The order of the low levels of BeH₂⁴⁺ (triangle with sides R and 3R/2 at 60°, R = 1.25 bohr)

Two electrons move in the continuum around fixed nuclei: H(1) is a distance R from Be and H(2) is 3R/2 from it, at an angle of 60°, where R = 1.25. In atomic units Ĥ = h₁ + h₂ + 1/r₁₂, with h = −∇²/2 − 1/r_H(1) − 4/r_Be − 1/r_H(2). Energies omit the nuclear repulsion, 4/1.25 + 1/1.654 + 4/1.875 ≈ 5.938. The point group is Cs, with H(1) at (0.93, 0, 0), Be at (−0.27, −0.37, 0) and H(2) at (0.15, 1.46, 0). Levels are numbered 1¹A′, 2¹A′, … in each sector. How much of their order can be proved?

Bounds are rounded outwards (lower ones down, upper ones up). Gaps come from the printed numbers.

The states of h below −0.84 are counted by the eigenvalues above 1 of its Birman–Schwinger kernel. Expanding that in 1950 Sturmians, with a bound on the rest, shows that eigenvalue number 31 is at most 0.96, so there are only 30: 20×a′ + 10×a″. Gaussian orbitals |i⟩ approximate those, and 11×a′ + 4×a″ more allow for correlation. Bounds on their residuals prove h ≥ Σ eᵢ|i⟩⟨i| − 0.84(1 − P), where P projects on all 45. These are the main ones used below, with their radius about the centre of charge, their mean inverse distance from each kind of centre (which shows where they sit) and their e:

orbital | √⟨r²⟩ | ⟨1/r_H(1)⟩ | ⟨1/r_Be⟩ | ⟨1/r_H(2)⟩ | e
1a′ | 0.618 | 0.81 | 4.00 | 0.54 | −9.347
2a′ | 1.13 | 1.39 | 1.03 | 0.77 | −3.929
3a′ | 1.29 | 0.79 | 0.99 | 0.75 | −3.340
1a″ | 1.28 | 0.71 | 1.06 | 0.52 | −3.171
4a′ | 1.6 | 0.53 | 1.07 | 0.41 | −2.906
5a′ | 1.8 | 0.63 | 0.71 | 1.11 | −2.309
6a′ | 1.9 | 0.82 | 0.70 | 0.56 | −2.062

Without repulsion a configuration has its bare energy, the sum of its e. A state with an electron outside P is only known to lie above −9.347 − 0.84 = −10.187, a ceiling on every bound from these orbitals. Bazley's projection restores part of the repulsion: by Cauchy–Schwarz, 1/r₁₂ is at least the operator that is (Q r₁₂ Q)⁻¹ on a set Q of configurations and 0 elsewhere, so that replacement lowers every level. Here Q holds all 2025 products, and the true Ĥ in the same space gives upper bounds (21 s). Each gap is relative to the level's distance below the one-electron ion at −9.340.

level | leading configuration (uncertified) | its bare energy | lower | upper | gap
1¹A′ | (1a′)² 98% | −9.347 − 9.347 = −18.694 | −16.505 | −16.333 | 2.5%
1³A′ | 1a′ 2a′ 97% | −9.347 − 3.929 = −13.276 | −12.458 | −12.444 | 0.45%
2¹A′ | 1a′ 2a′ 94% | −9.347 − 3.929 = −13.276 | −12.357 | −12.321 | 1.2%
2³A′ | 1a′ 3a′ 94% | −9.347 − 3.340 = −12.687 | −11.861 | −11.846 | 0.60%
3¹A′ | 1a′ 3a′ 91% | −9.347 − 3.340 = −12.687 | −11.803 | −11.778 | 1.0%
1³A″ | 1a′ 1a″ 96% | −9.347 − 3.171 = −12.518 | −11.640 | −11.623 | 0.74%
1¹A″ | 1a′ 1a″ 92% | −9.347 − 3.171 = −12.518 | −11.566 | −11.535 | 1.4%
3³A′ | 1a′ 4a′ 96% | −9.347 − 2.906 = −12.253 | −11.452 | −11.437 | 0.72%
4¹A′ | 1a′ 4a′ 91% | −9.347 − 2.906 = −12.253 | −11.358 | −11.325 | 1.7%
4³A′ | 1a′ 5a′ 92% | −9.347 − 2.309 = −11.656 | −11.035 | −11.013 | 1.3%
5¹A′ | 1a′ 5a′ 87% | −9.347 − 2.309 = −11.656 | −10.986 | −10.952 | 2.1%
5³A′ | 1a′ 6a′ 89% | −9.347 − 2.062 = −11.409 | −10.821 | −10.800 | 1.4%

The same calculation puts every other level at −10.792 or above, so exactly 6·1 + 6·3 = 24 states lie lower, counting each level's spin and spatial degeneracy. The proved order is 1¹A′ < 1³A′ < 2¹A′ < 2³A′ < 3¹A′ < 1³A″ < 1¹A″ < 3³A′ < 4¹A′ < 4³A′ < 5¹A′ < 5³A′.

Separate Temple–Lehmann bounds with correlated Gaussians, listed only where they beat Bazley's and at least halve the gap, narrow 1¹A′ to [−16.3418198, −16.3417853], 1³A′ to [−12.445732, −12.445061], 2¹A′ to [−12.3286, −12.3236] and 1³A″ to [−11.625112, −11.624462].

Where one configuration makes up at least half of both a triplet and a singlet of the same symmetry, the best of these enclosures test Hund's rule. The means are those of the pure configuration in each spin:

configuration | levels | ⟨r₁₂⟩ | ⟨1/r₁₂⟩ | singlet − triplet | lower level
1a′ 2a′ | 1³A′, 2¹A′ | 1.35, 1.29 | 0.868, 1.03 | [0.116461, 0.122132] | triplet
1a′ 3a′ | 2³A′, 3¹A′ | 1.34, 1.28 | 0.896, 1.03 | [0.043, 0.083] | triplet
1a′ 1a″ | 1³A″, 1¹A″ | 1.26, 1.19 | 0.949, 1.10 | [0.058462, 0.090112] | triplet
1a′ 4a′ | 3³A′, 4¹A′ | 1.40, 1.35 | 0.856, 1.03 | [0.079, 0.127] | triplet
1a′ 5a′ | 4³A′, 5¹A′ | 1.94, 1.92 | 0.646, 0.716 | [0.027, 0.083] | triplet